Frustrating spins 1 and 2 on a pair of edge-sharing tetrahedra

Sites 1, 2, 3, 6 have spin s = 1; sites 4, 5 have spin s = 2. H = Σ J Sᵢ·Sⱼ over 11 bonds:
J = 1 on 1–3, 1–6, 2–3, 2–6, 3–4, 5–6
J = x on 1–2, 1–4, 1–5, 2–4, 2–5
As x rises from 0, bound the first point x* at which the ground state's total spin changes.

Bounds are rounded outwards (lower ones down, upper ones up), and the intercepts and slopes of the states' lines are rounded up. Percentages come from the printed bounds.

Write H = A + xB. For x ≤ 0, Lieb–Mattis applies to the sublattices {1,2,4,5} and {3,6}, of spins 2×1 + 2×2 = 6 and 2×1 = 2, so S = 4. Let E be the lowest energy with S = 4, and F that of the other 8 sectors. Certified diagonalization (<0.1 s) gives, at x = 0:
S | multiplets | energy ≥ | slope ⟨B⟩ ≤
0 | 19 | −7.331 | −0.373
1 | 50 | −8.108 | 2.175
2 | 66 | −8.763 | 4.400
3 | 64 | −9.354 | 6.556
4 | 50 | −9.899 | 8.690
5 | 31 | −6.452 | 8.632
6 | 15 | −2.377 | 8.588
7 | 5 | 2.438 | 8.668
The one sector left out has energy ≥ 7.999.

Split B into solvable pieces, with S(…) summing spins:
  0.5 S(1,2)·S(4,5) ≥ −0.5×2×(4 + 1) = −5
  0.25 S(1,2,4)² ≥ 0; likewise S(1,2,5)²
Pairs in several pieces get their full J: 2×0.5 = 1 on 1–2, 1–4 (and pairs equivalent by symmetry). Subtract the squares' s(s+1) terms, 1×2 + 0.5×6 = 5. So B ≥ −5 − 5 = −10. By Weyl, F ≥ −9.354 − 10x while E's state at x = 0 gives E ≤ −9.898 + 8.69x, so x* ≥ 0.544/18.69 ≥ 0.0291.

E and F are concave, so they lie above their chords and below their states' lines ⟨A⟩ + x⟨B⟩. The spin holds while one of E's lines is under F's chords, and has changed once one of F's lines is under E's chords. A coarse scan first finds the spin changed at x = 0.5, so start there.
x = 0.5: E ≥ −5.76 with line −8.686 + 5.855x, and F ≥ −8.021 (S = 2) with line −6.126 − 3.789x.
  −9.898 + 8.69x minus F's chord is −0.544 at 0 and 2.468 at 0.5, so x* ≥ 0.5×0.544/3.012 ≥ 0.090.
  −6.126 − 3.789x minus E's chord is 3.773 at 0 and −2.2605 at 0.5, so x* ≤ 0.5×3.773/6.0335 ≤ 0.32.
x = 0.2: E ≥ −8.174 with line −9.882 + 8.547x, and F ≥ −8.055 (S = 3) with line −9.337 + 6.415x.
  [0, 0.2] is safe: at worst, at 0.2, −8.172 < −8.055.
  −9.882 + 8.547x minus F's chord is −0.1176 at 0.2 and 2.4125 at 0.5, so x* ≥ 0.2 + 0.3×0.1176/2.5301 ≥ 0.213.
  −9.337 + 6.415x minus E's chord is 0.12 at 0.2 and −0.3695 at 0.5, so x* ≤ 0.2 + 0.3×0.12/0.4895 ≤ 0.274.
x = 0.3: E ≥ −7.326 with line −9.844 + 8.397x, and F ≥ −7.583 (S = 0) with line −7.156 − 1.418x.
  −9.882 + 8.547x minus F's chord is −0.1176 at 0.2 and 0.2651 at 0.3, so x* ≥ 0.2 + 0.1×0.1176/0.3827 ≥ 0.230.
  −9.337 + 6.415x minus E's chord is 0.12 at 0.2 and −0.0865 at 0.3, so x* ≤ 0.2 + 0.1×0.12/0.2065 ≤ 0.259.
x = 0.25: E ≥ −7.7473 with line −9.8682 + 8.4839x, and F ≥ −7.7356 (S = 3) with line −9.3242 + 6.3551x.
  [0.2, 0.25] is safe: at worst, at 0.25, −7.747 < −7.736.
  −9.8682 + 8.4839x minus F's chord is −0.011625 at 0.25 and 0.25997 at 0.3, so x* ≥ 0.25 + 0.05×0.011625/0.271595 ≥ 0.2521.
  −9.3242 + 6.3551x minus E's chord is 0.011875 at 0.25 and −0.09167 at 0.3, so x* ≤ 0.25 + 0.05×0.011875/0.103545 ≤ 0.2558.
x = 0.258: E ≥ −7.6795 with line −9.8651 + 8.4719x, and F ≥ −7.6848 (S = 3) with line −9.3214 + 6.3438x.
  −9.8682 + 8.4839x minus F's chord is −0.011625 at 0.25 and 0.0054462 at 0.258, so x* ≥ 0.25 + 0.008×0.011625/0.0170712 ≥ 0.2554.
  −9.3214 + 6.3438x minus E's chord is 0.01185 at 0.25 and −0.0051996 at 0.258, so x* ≤ 0.25 + 0.008×0.01185/0.0170496 ≤ 0.2556.

So 0.2554 ≤ x* ≤ 0.2556. The width is 0.078% of the lower end, and Weyl's bound reached 11% of that end. To first order in x, S = 3 would cross at (−9.354 + 9.899)/(8.69 − 6.556) ≈ 0.255. Classical spins start to cant near 0.250. Further diagonalization finds a ground state with S = 3 at x = 0.257; S = 2 at x = 0.5; S = 0, 1 or 2 (tied to rounding) at x = 1; S = 0 at x = 1.5, 2, 3, 5 and 10.